Resonant atoms and molecules on the ruby lattice at filling 2

Each site of the infinite ruby lattice (the 3.4.6.4 tiling) holds any number of atoms a and molecules b, with n = n_a + 2n_b. A site has 2 hexagon bonds and 2 triangle bonds.
H = −Σ_hexagon K_ij − ½ Σ_triangle K_ij + Σ u_i, with K_ij = a_i†a_j + ½b_i†b_j + h.c. and u = 3n(n − 1) − 3n_b − (3/2)(b†a² + h.c.).
Bound e, the lowest energy per site at mean density ⟨n⟩ = 2.

Bounds and percentage ranges are rounded outwards (lower ends down, upper ends up). Gaps and other percentages come from the printed numbers.

Anderson's bound writes H as a sum of overlapping cluster Hamiltonians h, each at least its lowest level. A chemical potential handles the density: replacing u by v = u − 4n shifts e by −8. Each h conserves N = Σ n, so small N can be diagonalized (levels at or near the minimum are rounded down, to certified floors). For the tail of large N, h is bounded by a sum of one-site floors, since ±K_ij ≤ n_i + n_j, and b†a² + h.c. ≤ 4n_b + ¼n_a(n_a − 1) gives u ≥ −(57/8)n + (21/8)n².
A hexagon bond has h = −K₁₂ + (1/3)(v₁ + v₂). For N = 0…9 the lowest levels are 0, −2.333, −3.982, −4.875, −5.0252, −4.147, −2.351, 0.369, 4.011, 8.597. For whole n the floor is 0.875n² − (113/24)n ≥ 5n − 26.75 on each end, so h ≥ 5N − 53.5, which is at least −3.5 from N = 10 on.
A triangle bond has 1/2 times the h of a hexagon bond.
So e ≥ 8 − 5.0252 − 2.5126 ≥ 0.462.

Trial states bound e from above. The best Gutzwiller product of one-site states that was found has probabilities P(0), P(1), … ≈ 0.015, 0.195, 0.582, 0.189, 0.018, 0.001, <0.001, … with |⟨a⟩| = 1.02 and |⟨b⟩| = 0.26. From its unrounded amplitudes, on-site energy 4.6801 and hopping −3.2127 give e ≤ 1.468. Products of clusters of 2 sites, holding 1/2 of the hexagon bonds, give 1.415. Those of 3 sites, holding 2/3 of the hexagon bonds, give 1.395.

In the table, a cluster's bonds first have equal weights within a class, each with its share of its ends. Then each u, n and bond gets its own weight. The chemical potential is optimized for every entry. Sectors up to the listed N (lower for a row's smaller clusters) are certified one by one, on symmetric states, which hold the lowest level by Perron–Frobenius. Gaps from the reweighted bounds to 1.395 are relative to T = 3.20, the size of the hopping energy in the cluster product.
clusters | sites | N ≤ | states in the largest sector | e ≥ (equal) | e ≥ (reweighted) | gap | seconds
bonds | 2, 2 | 18 | 195 | 0.462 | 0.462 | 29% | 0.3
pairs of adjacent bonds of one class | 3, 3 | 16 | 1879 | 0.798 | 0.809 | 18% | 0.8
triangles + hexagon bonds | 3, 2 | 16 | 658 | 0.586 | 0.586 | 25% | 0.3
4-rings | 4 | 20 | 23699 | 0.927 | 0.927 | 15% | 2

At the optimum the 4-site cluster has N = 8, and P(n) ≈ 0.011, 0.162, 0.657, 0.159, 0.011, <0.001, …, against 0.014, 0.190, 0.594, 0.185, 0.016, 0.001, <0.001, … in the cluster product. Thus 0.927 ≤ e ≤ 1.395, and the Gutzwiller bound is too high by 2.2% to 17% of T.

With the hopping scaled by s, using reweighted pairs of adjacent bonds of one class:
s | e ≥ | Gutzwiller e ≤
1/4 | 1.874 | 1.902
1/2 | 1.765 | 1.902
3/4 | 1.474 | 1.902
5/4 | −0.193 | 0.533
3/2 | −1.360 | −0.567
2 | −3.921 | −3.013
As e is concave in s, the true hopping energy at s = 1 is at least (−3.921 − 1.395)/1 = −5.316 and at most (1.395 − 1.765)/0.5 = −0.74.